Staging in an intercalation compound, with V₂, V₃, V₄ and μ

Each gallery of an infinite layered host is empty or full, n = 0 or 1, and full galleries must be at least 2 apart. The energy is the sum over i of w = V₂nᵢ₋₂nᵢ + V₃nᵢ₋₃nᵢ + V₄nᵢ₋₄nᵢ − μnᵢ. Bound the least energy per gallery, E₀, over all sequences, for (V₂, V₃, V₄, μ) = (4, 4, 3, 9), (2, 1, 1, 2) and (1, 3, 1, 4).

A sequence is a walk v → v′ on 8 states, the last four symbols, and w(x) is the cost of appending x, with × if that is forbidden. For any function u, u(v′) − u(v) telescopes, so E₀ ≥ min [w + u(v′) − u(v)] over all steps. Any cycle's mean cost is an upper bound, and the best u reaches the minimum mean cycle.

For (4, 4, 3, 9), no step is cheaper than appending 1 to 0000, so E₀ ≥ −9. Let fₖ(v) = min [w + fₖ₋₁(v′)], with f₀ = 0, be the least cost of k steps from v.

v | w(0) | w(1) | f₁ | f₂ | f₃ | f₄
0000 | 0 | −9 | −9 | −9 | −14 | −14
0001 | 0 | × | 0 | −5 | −5 | −7
0010 | 0 | −5 | −5 | −5 | −7 | −10
0100 | 0 | −5 | −5 | −6 | −10 | −11
0101 | 0 | × | 0 | −2 | −5 | −6
1000 | 0 | −6 | −6 | −9 | −11 | −14
1001 | 0 | × | 0 | −5 | −5 | −7
1010 | 0 | −2 | −2 | −5 | −6 | −10

Cutting the walk into free pieces of k steps gives E₀ ≥ min fₖ/k = −9, −9/2, −14/3, −7/2. Karp's algorithm finds the cycle (00101), which gives E₀ ≤ −2, leaving gaps of 350%, 125%, 133%, 75%. Gaps are relative to the full range of the energy per gallery, from the minimum to the maximum mean cycle, 2. Take u = min [fₖ + 2k] over k = 0 to 4. Then no excess Δ = w + u(v′) − u(v) + 2 is negative:

v | u | Δ(0) | Δ(1)
0000 | −8 | 2 | 0
0001 | −1 | 0 | ×
0010 | −3 | 1 | 0
0100 | −4 | 0 | 0
0101 | 0 | 0 | ×
1000 | −6 | 0 | 1
1001 | −1 | 0 | ×
1010 | −2 | 0 | 2

Δ vanishes along 0101 → 1010 → 0100 → 1001 → 0010 → 0101, which repeats (00101), with spacings 3 and 2, so E₀ = (V₂ + V₃ − 2μ)/5 = −2. Other cycles, such as (0000101), have no excess either. In all, 9 steps on 8 states lie on such cycles. The largest eigenvalue of their adjacency matrix is the root 1.1237 of x⁵ + x⁴ − x² − x − 1, whose logarithm, 0.117, is the residual entropy per gallery. Now vary μ alone. As E₀ is concave, certificates at the crossings and limits (not shown) prove the whole table.

a ground state | E₀ | range
(0) | 0 | μ ≤ 0
(00001) | −μ/5 | 0 ≤ μ ≤ 20/3
(0000101) | (4 − 2μ)/7 | 20/3 ≤ μ ≤ 9
(00101) | (8 − 2μ)/5 | 9 ≤ μ ≤ 19
(01) | (7 − μ)/2 | μ ≥ 19

For (2, 1, 1, 2), no step is cheaper than appending 1 to 0000, so E₀ ≥ −2.

v | w(0) | w(1) | f₁ | f₂ | f₃ | f₄
0000 | 0 | −2 | −2 | −2 | −2 | −3
0001 | 0 | × | 0 | 0 | −1 | −1
0010 | 0 | 0 | 0 | −1 | −1 | −2
0100 | 0 | −1 | −1 | −1 | −2 | −2
0101 | 0 | × | 0 | 0 | −1 | −1
1000 | 0 | −1 | −1 | −2 | −2 | −2
1001 | 0 | × | 0 | 0 | −1 | −1
1010 | 0 | 1 | 0 | −1 | −1 | −2

So E₀ ≥ min fₖ/k = −2, −1, −2/3, −3/4. Karp's algorithm finds the cycle (00001), which gives E₀ ≤ −2/5, leaving gaps of 178%, 67%, 30%, 39%. Gaps are relative to the full range, 9/10. Take u = min [fₖ + (2/5)k] over k = 0 to 4. Then no excess Δ = w + u(v′) − u(v) + 2/5 is negative:

v | u | Δ(0) | Δ(1)
0000 | −8/5 | 2/5 | 0
0001 | 0 | 0 | ×
0010 | −2/5 | 0 | 4/5
0100 | −4/5 | 0 | 1/5
0101 | 0 | 0 | ×
1000 | −6/5 | 0 | 3/5
1001 | 0 | 0 | ×
1010 | −2/5 | 0 | 9/5

Δ vanishes along 0001 → 0010 → 0100 → 1000 → 0000 → 0001, which repeats (00001), which is stage 5, so E₀ = −μ/5 = −2/5. No other cycle ties. A cheapest fault, …(00001) 00100001 (00001)…, pays 1/5 on 0100 → 1001. Now vary μ alone.

a ground state | E₀ | range
(0) | 0 | μ ≤ 0
(00001) | −μ/5 | 0 ≤ μ ≤ 5/2
(001) | (1 − μ)/3 | 5/2 ≤ μ ≤ 4
(00101) | (3 − 2μ)/5 | 4 ≤ μ ≤ 9
(01) | (3 − μ)/2 | μ ≥ 9

For (1, 3, 1, 4), no step is cheaper than appending 1 to 0000, so E₀ ≥ −4.

v | w(0) | w(1) | f₁ | f₂ | f₃ | f₄
0000 | 0 | −4 | −4 | −4 | −7 | −7
0001 | 0 | × | 0 | −3 | −3 | −5
0010 | 0 | −3 | −3 | −3 | −5 | −5
0100 | 0 | −1 | −1 | −3 | −4 | −6
0101 | 0 | × | 0 | −2 | −2 | −4
1000 | 0 | −3 | −3 | −4 | −6 | −7
1001 | 0 | × | 0 | −3 | −3 | −5
1010 | 0 | −2 | −2 | −2 | −4 | −4

So E₀ ≥ min fₖ/k = −4, −2, −7/3, −7/4. Karp's algorithm finds the cycle (01), which gives E₀ ≤ −1, leaving gaps of 300%, 100%, 133%, 75%. Gaps are relative to the full range, 1. Take u = min [fₖ + k] over k = 0 to 4. Then no excess Δ = w + u(v′) − u(v) + 1 is negative:

v | u | Δ(0) | Δ(1)
0000 | −4 | 1 | 0
0001 | −1 | 0 | ×
0010 | −2 | 1 | 0
0100 | −2 | 0 | 1
0101 | 0 | 0 | ×
1000 | −3 | 0 | 0
1001 | −1 | 0 | ×
1010 | −1 | 0 | 0

Δ vanishes along 0101 → 1010 → 0101, which repeats (01), which is stage 2, so E₀ = (V₂ + V₄ − μ)/2 = −1. Other cycles, such as (000101) and (0000101), have no excess either. In all, 9 steps on 7 states lie on such cycles. The largest eigenvalue of their adjacency matrix is the root 1.2852 of x⁶ − x⁵ − 1, whose logarithm, 0.251, is the residual entropy per gallery. Now vary μ alone.

a ground state | E₀ | range
(0) | 0 | μ ≤ 0
(00001) | −μ/5 | 0 ≤ μ ≤ 5/3
(0000101) | (1 − 2μ)/7 | 5/3 ≤ μ ≤ 4
(01) | (2 − μ)/2 | μ ≥ 4